One electron in NH₃⁹⁺, with neighbouring nuclei 0.5 bohr apart

Nuclei of charges 7, 1, 1 and 1 are fixed at the corners of a regular tetrahedron of edge 0.5 bohr. In atomic units and in the continuum, an electron has h = −∇²/2 − Σ Zₖ/rₖ. Bound its lowest level E.

Final and intermediate bounds are rounded outwards (lower ones down, upper ones up), with their coefficients rounded in the safe direction. Gaps come from the printed bounds.

1. The united atom. With kinetic shares 7/10, 1/10, 1/10, 1/10, h is an average of atoms of charge 10, so E ≥ −10²/2 = −50.

2. One function on each nucleus. With K = (κ² − ∇²)/2, each 1/rₖ is K/κ on e^(−κrₖ) and at most K/(2κ) on its K-orthogonal complement (Coulomb Sturmians). In K's inner product their normalized overlap is S = (1 + κd)e^(−κd) at distance d. So h's nth level is at least −κ²/2 if Σ Zₖ + λₙ ≤ 2κ, where λₙ is the nth largest eigenvalue of SₖₗZₗ.
At κ = 8.51, S is at most 0.0746 (d = 0.5), and λ₁ is at most the largest row sum with the weights 1, 0.089, 0.089, 0.089:
nucleus 1: 7 + 0.267·0.0746 ≤ 7.020
nuclei 2, 3 and 4: 1 + (7.178·0.0746)/0.089 ≤ 7.017
As 10 + 7.020 ≤ 2·8.51, E ≥ −8.51²/2 ≥ −36.22.

3. A ball around each nucleus. For any vector field F, −∇² ≥ div F − F². Take F outward, of size Z(1 − x²) with x = r/a, in disjoint balls of radius a, and zero outside. In a ball that leaves the potential −W, with W ≤ Z²(1 − x²)²/2 + 2Zx/a + Σ Zₖ/(dₖ − ax), summed over the other nuclei at distances dₖ. That sum is convex, so it lies below its chord. The resulting quartic is convex for x ≥ 0.6, and below that x² − x⁴/2 ≥ 0.82x². Outside the balls the attraction is harmonic, so it peaks on a surface, where it's below W. Hence E ≥ −max W.
Nucleus 1, a = 0.35: the chord runs from 3/0.5 = 6 to 3/0.15 = 20, so
W ≤ 30.5 + 54x − 49x² + 49x⁴/2 ≤ max(30.5 + 0.6·54 − 0.36·40.18, 60) = 60.
Nuclei 2, 3 and 4, a = 0.15: the chord runs from 9/0.5 = 18 to 9/0.35 ≤ 25.72, so
W ≤ 18.5 + 21.06x − x² + x⁴/2 ≤ max(18.5 + 0.6·21.06 − 0.36·0.82, 39.06) = 39.06.
So E ≥ −60.

4. A trial state. Put e^(−s) at nucleus 1, with s = 7r. Its kinetic energy is (1/2)·7², and its potential is 7·v(s), with v = 1/s − (1/s + 1)e^(−2s).
Charge 7 at the centre: v = 1.
Charge 3 at distance 0.5: s = 3.5 and v ≥ 0.28454.
So E ≤ (1/2)·7² − 7·(7 + 3·0.28454) ≤ −30.47.

Result: −36.22 ≤ E ≤ −30.47. Relative to the trial state's total binding, 30.47, the gaps are 64.1% (united atom), 18.9% (Sturmians) and 96.9% (balls). The nuclei repel by 24/0.5 = 48, so the total is at least 11.78, above the −49/2 of separated nuclei.

Second case. Nuclei of charges 7, 1, 1 and 1 are fixed at the corners of a regular tetrahedron of edge 1.65 bohr.

1. The united atom. As in the last case.

2. A ball around each nucleus.
Nucleus 1, a = 1.155: the chord runs from 3/1.65 ≤ 1.819 to 3/0.495 ≤ 6.061, so
W ≤ 26.319 + 16.37x − 49x² + 49x⁴/2 ≤ max(26.319 + 16.37²/(4·40.18), 18.189) ≤ 27.99.
Nuclei 2, 3 and 4, a = 0.495: the chord runs from 9/1.65 ≤ 5.455 to 9/1.155 ≤ 7.793, so
W ≤ 5.955 + 6.379x − x² + x⁴/2 ≤ max(5.955 + 0.6·6.379 − 0.36·0.82, 11.834) ≤ 11.84.
So E ≥ −27.99.

3. A trial state. Put e^(−s) at nucleus 1, with s = 7r. Its kinetic energy is (1/2)·7², and its potential is 7·v(s), with v = 1/s − (1/s + 1)e^(−2s).
Charge 7 at the centre: v = 1.
Charge 3 at distance 1.65: s = 11.55 and v ≥ 0.086580.
So E ≤ (1/2)·7² − 7·(7 + 3·0.086580) ≤ −26.31.

Result: −27.99 ≤ E ≤ −26.31. Relative to the trial state's total binding, 26.31, the gaps are 90.0% (united atom) and 6.4% (balls). The nuclei repel by 24/1.65 ≥ 14.54, so the total is at least −13.45, above the −49/2 of separated nuclei.

Third case. Nuclei of charges 7, 1, 1 and 1 are fixed at the corners of a regular tetrahedron of edge 3 bohr.

1. The united atom. As in the last case.

2. A ball around each nucleus.
Nucleus 1, a = 1.95: the chord runs from 3/3 = 1 to 3/1.05 ≤ 2.858, so
W ≤ 25.5 + 9.038x − 49x² + 49x⁴/2 ≤ max(25.5 + 9.038²/(4·40.18), 10.038) ≤ 26.01.
Nuclei 2, 3 and 4, a = 1.05: the chord runs from 9/3 = 3 to 9/1.95 ≤ 4.616, so
W ≤ 3.5 + 3.521x − x² + x⁴/2 ≤ max(3.5 + 0.6·3.521 − 0.36·0.82, 6.521) ≤ 6.53.
So E ≥ −26.01.

3. A trial state. Put e^(−s) at nucleus 1, with s = 7r. Its kinetic energy is (1/2)·7², and its potential is 7·v(s), with v = 1/s − (1/s + 1)e^(−2s).
Charge 7 at the centre: v = 1.
Charge 3 at distance 3: s = 21 and v ≥ 0.047619.
So E ≤ (1/2)·7² − 7·(7 + 3·0.047619) ≤ −25.49.

Result: −26.01 ≤ E ≤ −25.49. Relative to the trial state's total binding, 25.49, the gaps are 96.2% (united atom) and 2.0% (balls). The nuclei repel by 24/3 = 8, so the total is at least −18.01, above the −49/2 of separated nuclei.